Adding strictly correlated electrons to 5 sites of a triangular lattice

A finite lattice model has any number of electrons, at most one per site. Along two unit vectors at 60°, the sites are A (0,0), B (1,0), C (4,0), D (3,1), E (4,1):

  A B     C
         D E

The gate-screened pair energy 120(1/r − 1/√(r² + 9)) is rounded to w = 82, 15, 12, 8, 6, 4 at squared distances r² = 1, 7, 9, 13, 16, 21. For 0 ≤ x ≤ 0.75 the mean occupations are ρ = A 0.85, B 0.25 + x, C 0.9, D 0.5, E x. A plan is a mixture of configurations (lists of occupied sites) with these means, and V(x) is the least mean repulsion of any plan.

The pair energies are
   B  C  D  E
A 82  6  8  4
B    12 15  8
C       82 82
D          82

Lower bounds. For a potential u on the sites, let c be the least of repulsion minus summed u over the 32 configurations. Averaging over a plan gives V(x) ≥ c + Σ u_i ρ_i(x), a line of slope u_B + u_E. Each u below is optimal at the stated x, and a configuration that attains c is in brackets.
1. At x = 0, u = (88, 94, 88, 90, 82) has c = 100 − 270 = −170 (ABC) and Σuρ = 222.5 + 176x, so V ≥ 52.5 + 176x.
2. At x = 0.75, u = (96, 113, 178, 183, 172) has c = 205 − 570 = −365 (ABCD) and Σuρ = 361.55 + 285x, so V ≥ −3.45 + 285x.
3. Lines 1 and 2 cross at x ≈ 0.51, where u = (96, 109, 100, 105, 94) has c = 205 − 410 = −205 (ABCD) and Σuρ = 251.35 + 203x, so V ≥ 46.35 + 203x.
4. Lines 1 and 3 cross at x ≈ 0.23, where u = (88, 98, 96, 94, 90) has c = 100 − 282 = −182 (ABC) and Σuρ = 232.7 + 188x, so V ≥ 50.7 + 188x.
5. Lines 2 and 3 cross at x ≈ 0.61, where u = (96, 109, 174, 179, 168) has c = 205 − 558 = −353 (ABCD) and Σuρ = 354.95 + 277x, so V ≥ 1.95 + 277x.
6. Lines 1 and 4 cross at x = 0.15, where u = (88, 94, 92, 90, 86) has c = 100 − 274 = −174 (ABC) and Σuρ = 226.1 + 180x, so V ≥ 52.1 + 180x.
7. Lines 3 and 4 cross at x = 0.29, where u = (92, 105, 100, 101, 94) has c = 194 − 391 = −197 (ABCE) and Σuρ = 244.95 + 199x, so V ≥ 47.95 + 199x.

Upper bounds. At both ends, and wherever the highest line changes, a plan attains it:
x = 0: 0.4 ACD + 0.25 AC + 0.15 BC + 0.1 ABC + 0.1 AD costs 0.4·96 + 0.25·6 + 0.15·12 + 0.1·100 + 0.1·8 = 52.5.
Lines 1 and 6, x = 0.4/4 = 0.1: 0.5 ACD + 0.15 AC + 0.15 BC + 0.1 ABC + 0.1 ABE costs 0.5·96 + 0.15·6 + 0.15·12 + 0.1·100 + 0.1·94 = 70.1.
Lines 6 and 4, x = 1.4/8 = 0.175: 0.5 ACD + 0.175 ABC + 0.15 BC + 0.1 ABE + 0.075 ACE costs 0.5·96 + 0.175·100 + 0.15·12 + 0.1·94 + 0.075·92 = 83.6.
Lines 4 and 7, x = 2.75/11 = 0.25: 0.5 ACD + 0.25 ABC + 0.15 BCE + 0.1 ABE costs 0.5·96 + 0.25·100 + 0.15·102 + 0.1·94 = 97.7.
Lines 7 and 3, x = 1.6/4 = 0.4: 0.35 ACD + 0.3 ABCE + 0.15 BCD + 0.1 ABC + 0.1 ABE costs 0.35·96 + 0.3·194 + 0.15·109 + 0.1·100 + 0.1·94 = 127.55.
Lines 3 and 5, x = 44.4/74 = 0.6: 0.5 ABCE + 0.15 ACD + 0.15 BCD + 0.1 ABCD + 0.1 ABDE costs 0.5·194 + 0.15·96 + 0.15·109 + 0.1·205 + 0.1·199 = 168.15.
Lines 5 and 2, x = 5.4/8 = 0.675: 0.5 ABCE + 0.175 ABCD + 0.15 BCD + 0.1 ABDE + 0.075 ACDE costs 0.5·194 + 0.175·205 + 0.15·109 + 0.1·199 + 0.075·264 = 188.925.
x = 0.75: 0.5 ABCE + 0.25 ABCD + 0.15 BCDE + 0.1 ABDE costs 0.5·194 + 0.25·205 + 0.15·281 + 0.1·199 = 210.3.
Mixing neighbouring plans attains it in between, so V is exact throughout. Its greatest sag below its end-to-end chord is 10.59, and relative to that the largest gap was 73% with 2 lines, 8.8% with 3, 5.1% with 4 and 4.2% with 5 or 6.

At a kink two potentials are optimal, so their difference stops a combination of counts n from fluctuating:
x | slope | in every optimal plan
0.1 | 176 → 180 | n(CE) = 1
0.175 | 180 → 188 | n(BCDE) = 2
0.25 | 188 → 199 | 7n(BD) + 4n(ACE) = 15
0.4 | 199 → 203 | n(ABD) = 2
0.6 | 203 → 277 | n(CDE) = 2
0.675 | 277 → 285 | n(BCDE) = 3
For any bias b between 203 and 277, V(x) − bx is least at x = 0.6. Of the slope's overall rise of 109, the kink where the total number is sharp carries 11 at x = 0.25 (three electrons).